A band-filling lower bound for the Hubbard model on the square lattice at n = 5/8

Spin-½ electrons move on an infinite two-dimensional lattice. The bond vectors, in the lattice basis, are (1,0), (0,1). Each site has four bonds.

  H = −Σ_bonds t T_ij + Σ_sites U d_i,

with T_ij = Σ_σ (c†_iσ c_jσ + h.c.), n_i = n_i↑ + n_i↓ and d_i = n_i↑ n_i↓. Here t = 1 and U = 4. There are n = 5/8 electrons per site, and e is the ground-state energy per site. How well does Pauli's principle for the Hubbard operators bound e?

Bounds are rounded outwards (lower ones down, upper ones up). Gaps and percentages come from the printed numbers.

All sites are equivalent, so a ground state averaged over lattice symmetries and spin rotations has ⟨n_iσ⟩ = 5/16. Split c_σ into ξ_σ = c_σ(1 − n_−σ) and η_σ = c_σ n_−σ. Their mean anticommutators are 11/16 and 5/16, with no cross term. On a site Σ_σ η†η = 2d and ξ†η = 0, so for any μ and λ, H − μN is a quadratic form in (ξ, η). Each level ε of the hopping matrix gives it the block [[ε − μ, ε − λ], [ε − λ, ε − μ + 2]]. Since 0 ≤ A†A ≤ {A, A†} for any sum A of these operators, the matching block of occupations lies between 0 and diag(11/16, 5/16). Its least energy f is the sum of the negative eigenvalues of that diagonal matrix times the form's block. They solve E² − τE + D = 0, with τ the product's trace and D its determinant. With both spins,
  e ≥ 0.625μ + 2 avg f(ε),
where avg is the mean over the levels.

The band is ε = −2 cos k₁ − 2 cos k₂. Let w sum the products of t over the walks of j steps from the origin to each site. By j:
    1: 1 on (−1,0), (0,−1), (0,1), (1,0). Σw² = 4.
    2: 4 on (0,0); 2 on (−1,−1), (−1,1), (1,−1), (1,1); 1 on (−2,0), (0,−2), (0,2), (2,0). Σw² = 36.
    3: 9 on (−1,0), (0,−1), (0,1), (1,0); 3 on (−2,−1), (−2,1), (−1,−2), (−1,2), (1,−2), (1,2), (2,−1), (2,1); 1 on (−3,0), (0,−3), (0,3), (3,0). Σw² = 400.
    4: 36 on (0,0); 24 on 4 sites; 16 on 4 sites; 6 on 4 sites; 4 on 8 sites; 1 on 4 sites. Σw² = 4900.
    5: 100 on 4 sites; 50 on 8 sites; 25 on 4 sites; 10 on 8 sites; 5 on 8 sites; 1 on 4 sites. Σw² = 63504.
    6: 400 on (0,0); 300 on 4 sites; 225 on 4 sites; 120 on 4 sites; 90 on 8 sites; 36 on 4 sites; 20 on 4 sites; 15 on 8 sites; 6 on 8 sites; 1 on 4 sites. Σw² = 853776.
The moment M_j = avg ε^j is (−1)^j w at the start, and M_2j = Σw². So M_2 = 4, M_4 = 36, M_6 = 400 and M_8 = 4900, and odd ones vanish.

A site's |t| add up to 4, so x = ε/4 lies in [−1, 1], and any polynomial p(x) ≤ f there gives a bound. It suffices that p ≤ 0, p ≤ τ and p² − τp + D ≥ 0, which exact root isolation confirms. The mean of x^j is M_j/4^j, shown rounded where it is long.
  μ = −0.4, λ = −1.2: τ = ε + 1.025, D = (11/128)ε − 0.103125, p = −1.794x² + 1.232x − 0.212, and −0.25 + 2(−0.212 − 1.794 × 0.25) gives e ≥ −1.5710.
  μ = −0.8, λ = −1.6: τ = ε + 1.425, D = (11/128)ε − 0.06875, p = 0.184x⁴ + 0.905x³ − 1.646x² + 0.625x − 0.069, and −0.5 + 2(−0.069 − 1.646 × 0.25 + 0.184 × 0.14063) gives e ≥ −1.4093.
  μ = −0.8, λ = −1.5: τ = ε + 1.425, D = (33/256)ε − 11/5120, p = 0.213x⁶ − 1.3x⁵ + 0.161x⁴ + 2.288x³ − 1.768x² + 0.358x − 0.023, and −0.5 + 2(−0.023 − 1.768 × 0.25 + 0.161 × 0.14063 + 0.213 × 25/256) gives e ≥ −1.3432.
For the last, with each entry rounded from its exact value:
ε | τ | D | roots | f | p
−4 | −2.575 | −0.518 | −2.762, 0.187 | −2.762 | −2.763
−3 | −1.575 | −0.389 | −1.792, 0.217 | −1.792 | −1.854
−2 | −0.575 | −0.260 | −0.873, 0.298 | −0.873 | −0.876
−1 | 0.425 | −0.131 | −0.207, 0.632 | −0.207 | −0.257
0 | 1.425 | −0.002 | −0.002, 1.427 | −0.002 | −0.023
1 | 2.425 | 0.127 | 0.053, 2.372 | 0 | −0.009
2 | 3.425 | 0.256 | 0.076, 3.349 | 0 | −0.027
3 | 4.425 | 0.385 | 0.089, 4.336 | 0 | −0.003
4 | 5.425 | 0.513 | 0.096, 5.329 | 0 | −0.071

Upper bounds come from trial states. Uncorrelated sites, filled at random so as to minimize just the on-site terms, have energy 0. A Hartree–Fock state with no appreciable local spins and about equal densities on all sites gives e ≤ −1.0720. Separate strips holding 7/8 of the bonds, in matrix-product states of bond dimension 120, give e ≤ −1.0484. A gap is the distance from a lower bound to −1.0720, relative to the energy 1.0720 gained over the uncorrelated sites.

Higher degrees use longer walks:
highest degree allowed | μ | λ | lower bound | gap | seconds
2 | −0.4 | −1.2 | −1.5710 | 47% | 0.2
4 | −0.8 | −1.6 | −1.4093 | 31% | 0.2
6 | −0.8 | −1.5 | −1.3432 | 25% | 0.3
8 | −0.71 | −1.43 | −1.3031 | 22% | 0.3
12 | −0.67 | −1.33 | −1.2925 | 21% | 0.4
16 | −0.66 | −1.31 | −1.2919 | 21% | 0.6
24 | −0.66 | −1.32 | −1.2908 | 20% | 0.9

Bounding the two parts of H separately gives −1.4726 for the free band (at degree 24) and 0 for the on-site term, a gap of 37%. The table's last row closes 45% of that. With λ = μ, so that no multiple of ξ†η = 0 is added to H − μ Σ c†c, degree 24 gives −1.3885 in place of −1.2908.

Anderson's bound instead spreads one cell of H − μN over equivalent terms of an operator h on the sites 00 01 02 10 11 12, numbered from 1, and takes its lowest level over all particle numbers. Sites are named by position, so 10 is the site at (1,0). The best weights, at μ = −0.35, round to
  h = −1.28(T_12 + T_23 + T_45 + T_56)/4 − 0.34(T_14 + T_36)/2 − 0.38 T_25 + 1.31(d_1 + d_3 + d_4 + d_6)/4 + 2.69(d_2 + d_5)/2 + 0.36(n_1 + n_3 + n_4 + n_6)/4 − 0.01(n_2 + n_5)/2.
With 0, 1, 2, … electrons the lowest levels are about 0.00, −0.71, −1.25, −1.297, −1.300, −1.23, −1.11, −0.65, −0.12, 0.51, 1.27, 2.82, 4.70. The proved minimum gives e ≥ −1.2998 − 0.35 × 0.625 ≥ −1.5186. A separate certificate, not shown, has less rounded coefficients, and its own minimum over all particle numbers gives −1.5176.
Below, U varies, and new upper bounds are from mean-field states.
U | separate parts | degree 24 | cluster | upper bound
1 | −1.4726 | −1.3952 | −1.6900 | −1.3650
2 | −1.4726 | −1.3468 | −1.6233 | −1.2673
4 | −1.4726 | −1.2908 | −1.5176 | −1.0720
8 | −1.4726 | −1.2361 | −1.3822 | −0.8349
16 | −1.4726 | −1.1916 | −1.2567 | −0.7790
The cluster never beats the degree-24 bound here.

Result: −1.2908 ≤ e ≤ −1.0720, a gap of 20%. The lower bound comes from band filling at degree 24, by a separate certificate that is not shown.